The saturation field of the spin-1 Heisenberg comb

Each cell n ∈ ℤ has spins aₙ and bₙ of length 1 (ħ = 1), and

H = H₀ − h Sᶻ_total, with H₀ = Σₙ [aₙ·aₙ₊₁ + 0.5 aₙ·bₙ].

Bracket h_sat, the least h at which the polarized state is a ground state.

Upper bounds are rounded up.

The polarized state has ⟨H₀⟩ = 1 + 0.5 × 1 = 1.5 per cell. A magnon (one spin lowered by a step) of momentum k costs an eigenvalue of h + T, where the Hermitian matrix T has

T_aa = −2.5 + 2 cos k, T_bb = −0.5, T_ab = 0.5.

With u = cos k, det(h + T) = h² + 2uh − 3h − u + 1. This is h(h − 1) at k = 0 and h² − 5h + 2 at k = π. Over all k, the largest root in h occurs at k = π. Below it a magnon lowers the energy, so h_sat ≥ h₁ = (5 + √17)/2 ≈ 4.56155.

For each spin let ν = s − Sᶻ and β = S⁺/√(2s). Then, summing the quadratic form over sites, H = const + β†(h + T)β + V, with

V = Σₙ [ν(aₙ)ν(aₙ₊₁) + 0.5 ν(aₙ)ν(bₙ) + (h − 2.5) ν(aₙ)(ν(aₙ) − 1)/2 + (h − 0.5) ν(bₙ)(ν(bₙ) − 1)/2].

Every part is nonnegative at h₁, so h_sat = h₁ exactly.

For comparison, H is the sum of the translates of

K = a₁·a₂ + (1/2) a₁·b₁ − h[(1/2) (aᶻ₁ + aᶻ₂) + bᶻ₁],

whose polarized state lies below all its states with 1, 2, 3 and 4 magnons beyond h ≈ 4.6375, 3.721, 2.070 and 1.320 respectively (no larger number needs more than the highest of these), so h_sat ≤ 4.638. Adding to K the best terms that cancel between translates gives 4.56156.

With coupling g on aₙ·bₙ, the cluster b₁…b₃ confirms each h₁ as h_sat to 0.00001:

g | h₁ | reached at
−0.5 | (3 + √17)/2 ≈ 3.5616 | k = π
0.25 | (9 + √65)/4 ≈ 4.2656 | k = π
0.75 | (11 + √73)/4 ≈ 4.8860 | k = π
1 | 3 + √5 ≈ 5.2361 | k = π
1.5 | 6 | k = π
2 | 4 + 2√2 ≈ 6.8284 | k = π